Electron capture from hydrogen (n = 1) into P¹⁴⁺ (n = 9)

An electron in ℝ³ has H = −½Δ − 15/r_A − 1/r_B in atomic units, with A and B fixed R apart. In ξ = (r_A+r_B)/R and η = (r_B−r_A)/R, the level 9lσ of PH¹⁵⁺ has axial angular momentum m = 0, no node in ξ and 8 nodes in η, and 10mσ has one more in η (the names are those of the united atom). How close do their energies E come for 12 ≤ R ≤ 18?

Bounds are rounded outwards (lower ones down, upper ones up). Percentages and the tables' bounds on the gap come from the printed numbers.

A's n = 9 parabolic state with n₁ = 0, n₂ = 8 has E ≈ −25/18 − 1/R − 36/(5R²) − 1368/(25R³), and B's n = 1 state with n₂ = 0 has E ≈ −1/2 − 15/R. To order 1/R these uncertified curves meet at 14/(8/9) = 15.8, and with all their terms at 14.9. Their combinations have 8 + 0 = 8 or 9 nodes in η.

With E = −2p²/R², 2r_Ar_B(H−E) is the sum of X = −∂(ξ²−1)∂ + p²(ξ²−1) − 16Rξ on ξ > 1 and Y = −∂(1−η²)∂ + p²(1−η²) − 14Rη on |η| < 1. Both levels use X's lowest eigenvalue α, with Y's ninth or tenth β. Those never coincide, so 9lσ and 10mσ can't cross. As α + β grows with p and vanishes at a level, the level is above a trial energy exactly when α + β > 0 there. On Laguerre and Legendre series, X and Y are diagonal plus a sum of squares. Dropping the squares beyond a cut gives exact floors under α and β, and zeroing the coefficients beyond it gives ceilings.
At R = 14.95 and p = 13, 9lσ has α ≤ −223 and β ≤ 222, so α + β ≤ −1, and 10mσ has α ≥ −223.3 and β ≥ 223.5, so α + β ≥ 0.2. In Y, 169.0(1−η²) − 209.3η crests at η = −0.62 with the value 233.8, 12.3 above 9lσ's β ≈ 221.5, so the electron has to tunnel from B to A.

At 14.95, cuts at N Laguerre and L Legendre terms give:
N | L | 9lσ | 10mσ | apart by at least | time
2 | 15 | [−6.36, −1.45] | [−3.95, −1.21] | overlap | 10 ms
2 | 17 | [−3.08, −1.51] | [−2.77, −1.34] | overlap | 10 ms
3 | 19 | [−2.46, −1.51] | [−1.90, −1.43] | overlap | 10 ms
3 | 21 | [−1.580, −1.524] | [−1.517, −1.489] | 0.007 | 10 ms
3 | 24 | [−1.5385, −1.5343] | [−1.5079, −1.5030] | 0.0264 | 10 ms
4 | 27 | [−1.5349, −1.5348] | [−1.5036, −1.5035] | 0.0312 | 10 ms

From 12 to 18 the two trade places. The last column has each one's probability (uncertified) of being on B's side of the crest in Y's potential.
R | 9lσ | 10mσ | gap ≤ | on B
12 | [−1.78, −1.77] | [−1.57, −1.56] | 0.22 | 0.81, 0.17
13.5 | [−1.635, −1.634] | [−1.541, −1.540] | 0.095 | 0.80, 0.17
14.5 | [−1.560, −1.559] | [−1.519, −1.518] | 0.042 | 0.61, 0.35
14.95 | [−1.53487, −1.53486] | [−1.50352, −1.50351] | 0.0314 | 0.31, 0.65
15.5 | [−1.518, −1.517] | [−1.475, −1.474] | 0.044 | 0.06, 0.91
16.5 | [−1.501, −1.500] | [−1.417, −1.416] | 0.085 | 0.01, 0.97
18 | [−1.49, −1.48] | [−1.34, −1.33] | 0.16 | <0.01, 0.98

A table says nothing between its rows, but the product RE falls as R grows, by the virial theorem. So on a stretch [x, y] the gap is at least (y × 10mσ's floor at y − x × 9lσ's ceiling at x)/y. For instance,
on [16.7, 18], (16.7×1.49 − 18×1.34)/18 ≥ 0.0423;
on [15.95, 16.7], (15.95×1.508 − 16.7×1.406)/16.7 ≥ 0.0342;
on [15.54, 15.95], (15.54×1.516 − 15.95×1.449)/15.95 ≥ 0.0280;
on [14.96, 15.11], (14.96×1.534 − 15.11×1.497)/15.11 ≥ 0.0217;
on [14.81, 14.96], (14.81×1.541 − 14.96×1.504)/14.96 ≥ 0.0215;
on [14.63, 14.81], (14.63×1.551 − 14.81×1.51)/14.81 ≥ 0.0221;
on [12.7, 13.82], (12.7×1.705 − 13.82×1.535)/13.82 ≥ 0.0318;
on [12, 12.7], (12×1.77 − 12.7×1.56)/12.7 ≥ 0.112.
12 stretches prove a gap of at least 0.0200, 25 stretches (0.4 s) prove 0.0290, and 54 stretches (1.0 s) prove 0.0309. So the least gap is in [0.0309, 0.0314], which fixes it to 1.6%; its top end is 6.3% of hydrogen's n = 1 binding energy.

The slopes of the two series differ by 14/R² − 14.4/R³ − 164/R⁴ = 0.0547 at R = 15.0. With that, Landau–Zener theory (no bound) gives even odds of capture in one passage at the radial speed π(0.0314)²/(2 ln 2 × 0.0547) = 0.041.